Is there a gap in a chain of 4 species with biased exchange?

Each site of an infinite chain has the states |0⟩, |1⟩, |2⟩, |3⟩, and H = Σhᵢ, where hᵢ acts on 2 consecutive sites as P₁ + P₂ + P₃ + P₄ + P₅ + (1/2)P₆, with orthogonal projectors on
P₁: |02⟩ − 2|20⟩
P₂: |03⟩ − 2|30⟩
P₃: |12⟩ − 4|21⟩
P₄: |13⟩ − 2|31⟩
P₅: |23⟩ − 4|32⟩
P₆: the span of |11⟩, |22⟩
Bound Δ, the infimum of the positive spectrum over all finite defects and domain walls between zero-energy states.

All bounds are rounded outwards (lower ones down, upper ones up). The percentage width comes from the printed bounds, as does the percentage after “at least”, which is rounded down.

The moves conserve the counts N(1), N(2) and N(3). Up to period 3, the repeating patterns on which no term acts are 0, 3, 01 and 001.

Upper bounds. H maps a finite defect in such patterns only to other shapes and positions of it, and any positive level among these is at least Δ (z is the Bloch phase per step, tried at ±1). A search of hundreds of defects for low levels gave these examples:
- …333 2 333… only hops, in steps of 1. On it 17H = 17 − 4z − 4z⁻¹. At z = 1 this is 9/17.
- …0101 2 0101… and …1010 2 1010… form a closed class, which travels in steps of 2. On it 85H = [[73,−20−34z⁻¹], [−20−34z,97]]. At z = 1 the lowest level is (85 − 6√85)/85 ≤ 0.3493.
- …000 2 000… only hops, in steps of 1. On it 5H = 5 − 2z − 2z⁻¹. At z = 1 this is 1/5.

On 3 sites, h₁+h₂ splits the strings on which it acts into connected classes. Those with the lowest nonzero levels are:
002 020 200 (and 5 more with this spectrum): [[1,−2,0], [−2,5,−2], [0,−2,4]]/5, eigenvalues 0, 3/5, 7/5
011 (and 1 more with this spectrum): 1/2
012 021 201: [[5,−20,0], [−20,97,−34], [0,−34,68]]/85, characteristic polynomial x(85x² − 170x + 69), eigenvalues 0, (85 − 4√85)/85, (85 + 4√85)/85
022 202 220 (and 1 more with this spectrum): [[7,−4,0], [−4,10,−4], [0,−4,13]]/10, characteristic polynomial (x − 1)(100x² − 200x + 59), eigenvalues (10 − √41)/10, 1, (10 + √41)/10
112 121 211 (and 2 more with this spectrum): [[19,−8,0], [−8,34,−8], [0,−8,49]]/34, characteristic polynomial (x − 1)(1156x² − 2312x + 803), eigenvalues (34 − √353)/34, 1, (34 + √353)/34
123 132 213 231 312 321: [[10,−20,−20,0,0,0], [−20,97,0,0,−34,0], [−20,0,97,−34,0,0], [0,0,−34,73,0,−20], [0,−34,0,0,73,−20], [0,0,0,−20,−20,160]]/85, characteristic polynomial x(x − 2)(289x² − 578x + 237)², eigenvalues 0, (17 − 2√13)/17 (×2), (17 + 2√13)/17 (×2), 2

A short certificate, checked exactly, is M = {h₁,h₂} + ΣᵢΣ_P aᵢ(P) g(P) Pᵢ ≥ 0, where h = Σg(P) P:
projector | g | a₁, a₂ | g − Σa
P₁ | 1 | 0.53, 0.31 | 0.16
P₂, P₄ | 1 | 0.31, 0.53 | 0.16
P₃ | 1 | 0.4, 0.44 | 0.16
P₅ | 1 | 0.2, 0.64 | 0.16
P₆ | 1/2 | 0.17, 0.17 | 0.16
The anticommutators have total weight 1 at distance 1, as in H², and farther terms commute and have products ≥ 0. So the translates of M add up to at most H² − 0.16H, and Δ ≥ 0.16.

Lower bounds. Let εₘ be the least nonzero level of m consecutive terms with open ends. Terms more than 1 apart commute, so their products are ≥ 0, and ‖h‖ ≤ 1. Squaring the block and adding its translates, as Knabe did, then gives Δ ≥ (mεₘ − 1)/(m − 1). Gosset and Mozgunov's weights j(m + 1 − j) on the terms give (35/32)(ε₅ − 1/7) at m = 5. More flexibly, a semidefinite program makes Σᵢⱼhᵢhⱼ/(m − |i − j|) − γΣhᵢ/m + Y⊗1 − 1⊗Y ≥ 0 on the block, where Y acts on the excited states of m − 1 terms, within each class of strings that they connect. Over all translates Y cancels and only distant products are missing, so H² ≥ γH and Δ ≥ γ.
m | largest matrix | εₘ ≥ | in the class of | Knabe | Gosset–Mozgunov | unknowns in Y | γ | seconds
2 | 6 | 0.3596 | 022 | none | none | 7 | 0.1924 | 0.05
3 | 12 | 0.3014 | 0022 | none | 0.00194 | 91 | 0.1952 | 0.2
4 | 30 | 0.2711 | 00022 | 0.0281 | 0.0846 | 912 | 0.1957 | 0.8
5 | 90 | 0.2532 | 000022 | 0.0665 | 0.120 | – | not run | 0.2

What mattered at m = 4. Each version of that inequality is limited by a worst block state (uncertified), whose products at distance 0, 1, … add up to about the best γ, in units of its energy. With Y = 0 it has 12, 36, 38, 14% of its energy on successive terms, whereas Y forces equal shares.
version | % of its energy in the leading parts of h | products by distance | γ
Y = 0 | P₁: 47, P₃: 31, P₄: 13, P₂: 8, the rest: 1 | 1.0000, −0.9008, 0.0004, ≈0 | 0.0995
no products beyond distance 1 | P₁: 44, P₄: 43, P₃: 11, P₂: 2, the rest: <1 | 1.000, −0.806 | 0.1937
full | P₁: 45, P₄: 43, P₃: 8, P₂: 4, the rest: <1 | 1.000, −0.804, 0.0001, ≈0 | 0.1957

So 0.1957 ≤ Δ ≤ 1/5, a width of 2.2% of the upper bound. The level ε₅ exceeds Δ by at least 26%.